Weighted cluster bounds for the attractive Hubbard model on the kagome lattice at n = 1

Spin-½ electrons move on an infinite two-dimensional lattice with sites A, B and C in each cell. Each cell's bonds, with the far end's cell offset in brackets, are A–B, A–C, B–C, B–A(1,0), C–A(0,1), B–C(1,−1). Each site has four bonds.

  H = −Σ_bonds t T_ij + Σ_sites U d_i,

with T_ij = Σ_σ (c†_iσ c_jσ + h.c.), n_i = n_i↑ + n_i↓ and d_i = n_i↑ n_i↓. Here t = 1 and U = −3. There is n = 1 electron per site, and e is the ground-state energy per site. How well do clusters of 2 to 9 sites, and stars, bound e from below?

Bounds are rounded outwards (lower ones down, upper ones up), and levels are rounded down unless marked “about”. Unless stated otherwise, gaps and percentages come from the printed numbers.

Single bonds. Sharing each site's terms equally among its bonds writes H as a sum of two-site operators h.
  6 per cell: h = −T_12 − 0.75(d_1 + d_2). Its covalent and even ionic singlets form [[0, −2], [−2, −0.75]]. With N = 0 to 4 electrons the lowest levels are 0, −1, −0.375 − 0.125√265 ≥ −2.4099, −1.75 and −1.5.
A bond holds N = 2 on average, and that level lies on the levels' lower convex hull, so e ≥ 2 × [−2.4099] = −4.8198.

Stars. Give each site its own terms, with μ = −1.5, and half of each of its bonds. Its neighbours then enter through a single orbital 2, with hopping ½√(Σt²).
  Σt² = 4 × 1², so h = −T_12 − 3 d_1 + 1.5 n_1, with lowest levels 0, −0.5, 0.75 − 0.25√73 ≥ −1.3861, −0.5 and 0 for N = 0 to 4.
So e ≥ [3 × (−1.3861) − 1.5 × 3]/3 = −2.8861.

Upper bounds come from trial states. Uncorrelated sites, filled at random so as to minimize just the on-site terms, have energy −1.5. A BCS state (on-site pair amplitudes up to 0.24) gives e ≤ −2.5155. Separate strips holding 8/9 of the bonds, in matrix-product states of bond dimension 120, give e ≤ −2.4780. A gap is the distance from a lower bound to −2.5155, relative to the energy −1.5 + 2.5155 = 1.0155 gained over the uncorrelated sites.

Anderson's clusters. Averaging a ground state over the lattice's symmetries keeps its energy and gives equivalent terms equal means. All sites are equivalent. So if a cluster operator h has the same total coefficient, for each type of term, as one cell of H − μ Σ n_i, then 3e − 3μ = ⟨h⟩, which is at least the lowest level λ of h over all sectors of particle number and Sᶻ. Each bound has its own best μ, and a cluster's means refer to a mixture of the lowest states of h with the right density. The table gives the lower bound on e when each total is shared equally, and when the shares are optimized. Sites are named by position, so B10 is site B of cell (1,0).
row | sites | shape | bonds | largest sector | equal weights | optimized | gap | seconds
(a) | A00 B00 C00 | triangle | 3 | 9 | −3.0552 | −3.0552 | 53% | <0.1
(b) | A00 B00 C00 A01 | triangle, one dangling site | 4 | 36 | −3.3806 | −2.9832 | 46% | <0.1
(c) | A01 B01 C01 C10 A11 | two triangles | 6 | 100 | −3.0003 | −2.8857 | 36% | 0.1
(d) | A01 B01 C01 A02 C10 A11 | two triangles, one dangling site | 7 | 400 | −3.1757 | −2.8731 | 35% | 0.5
(e) | A01 B01 C01 A10 B10 C10 A11 | three triangles | 9 | 1225 | −2.9645 | −2.8288 | 31% | 0.8
(f) | A01 B01 C01 A02 B02 C10 A11 C11 | two triangles, 6-ring | 10 | 4900 | −3.0935 | −2.8634 | 34% | 8
(g) | A01 B01 C01 A02 C10 A11 B11 C11 | three triangles, one dangling site | 10 | 4900 | −3.0908 | −2.8265 | 31% | 9
(h) | A01 B01 C01 A10 B10 C10 A11 B11 C11 | four triangles | 12 | 15876 | −2.9091 | −2.7307 | 21% | 27
With equal weights (b), (d), (f) and (g) each lose to some smaller cluster. Optimized, (c) with 5 sites beats every equal-weight row.

Number the sites as listed, from 1. Row (b) has bonds 12 13 23 34. Its optimized weights, at μ = −0.3, round to
  h = −1.39 T_12 − 4(T_13 + T_23)/2 − 0.61 T_34 − 2.49(d_1 + d_2)/2 − 6.81 d_3 + 0.3 d_4 − 1.24(n_1 + n_2)/2 + 2.16 n_3 − 0.02 n_4.
With 0, 1, 2, … electrons the lowest levels are about 0.00, −3.46, −7.92, −8.051, −8.050, −8.044, −8.045, −7.61, −7.20. The proved minimum gives e ≥ [−8.0508 − 0.3 × 3]/3 = −2.9836. A separate certificate, not shown, has less rounded coefficients, and its own minimum over all particle numbers gives −2.9832.

Row (c) has bonds 12 13 23 24 25 45. Its optimized weights, at μ = −1.41, round to
  h = −5.89(T_12 + T_23 + T_24 + T_25)/4 − 0.11(T_13 + T_45)/2 − 0.46(d_1 + d_3 + d_4 + d_5)/4 − 8.54 d_2 + 0.06(n_1 + n_3 + n_4 + n_5)/4 + 4.17 n_2.
The levels are about 0.00, −1.55, −4.28, −4.33, −4.426, −4.395, −4.428, −4.395, −4.425, −1.90, −0.54. The proved minimum gives e ≥ [−4.4280 − 1.41 × 3]/3 = −2.8860. A separate certificate with less rounded coefficients gives −2.8857.

Row (d) has bonds 12 13 23 25 26 34 56. Its optimized weights, at μ = −0.93, round to
  h = −1.45 T_12 − 0.7 T_13 − 1.56 T_23 − 1.98(T_25 + T_26)/2 − 0.2 T_34 − 0.11 T_56 − 1.07 d_1 − 6.07 d_2 − 1.71 d_3 + 0.06 d_4 − 0.21(d_5 + d_6)/2 + 0.12 n_1 + 2.38 n_2 + 0.36 n_3 + 0.02 n_4 − 0.09(n_5 + n_6)/2.
The levels are about 0.00, −1.90, −4.99, −5.35, −5.829, −5.833, −5.830, −5.833, −5.825, −5.65, −5.52, −3.99, −3.42. The proved minimum gives e ≥ [−5.8333 − 0.93 × 3]/3 ≥ −2.8745. A separate certificate with less rounded coefficients gives −2.8731.

Row (e) has bonds 12 13 23 26 27 45 46 56 67. In its certificate, at μ = −1.18, h is the sum over rows of the coefficient times the average of the operators.
operators | equal share | mean at equal shares (uncertified) | optimized coefficient, rounded
T_ij, total −6:
  T_12, T_23, T_46, T_56 | 4/9 | 0.88 | −2.69
  T_13, T_45 | 2/9 | 1.10 | −0.08
  T_26 | 1/9 | 0.73 | −1.45
  T_27, T_67 | 2/9 | 1.14 | −1.78
d_i, total −9:
  d_1, d_3, d_4, d_5 | 4/7 | 0.40 | 0
  d_2, d_6 | 2/7 | 0.18 | −7.74
  d_7 | 1/7 | 0.42 | −1.26
n_i, total 3.54:
  n_1, n_3, n_4, n_5 | 4/7 | 1.08 | −0.15
  n_2, n_6 | 2/7 | 0.75 | 3.09
  n_7 | 1/7 | 1.19 | 0.6
The levels are about 0.00, −1.39, −3.87, −4.35, −4.950, −4.948, −4.949, −4.946, −4.944, −4.941, −4.939, −4.16, −3.72, −2.48, −1.92. The proved minimum gives e ≥ [−4.9504 − 1.18 × 3]/3 ≥ −2.8302. A separate certificate with less rounded coefficients gives −2.8288. Equal weights let ⟨n_7⟩ exceed ⟨n_2⟩ by 0.44, and the optimum brings both to about 1.00.

Reweighting (e) gains 0.1357, or 30% of its gap at equal weights. By the unrounded bounds of separate runs, reweighting only d_i gives 35% of that gain, only T_ij gives 27% and only n_i gives 25%. Reweighting all but d_i gives 43%, all but T_ij gives 40% and all but n_i gives 70%.

The gap 0.3133 of (e) splits among the terms of H by the difference of their uncertified means:
term | coefficient per site | mean in the bound | in the best trial state | part of the gap
T_ij | −2 | 0.9297 | 0.7978 | 0.2638
d_i | −3 | 0.3231 | 0.3066 | 0.0495

Result: −2.7307 ≤ e ≤ −2.5155, a gap of 21%. The lower bound comes from row (h), by a separate certificate that is not shown.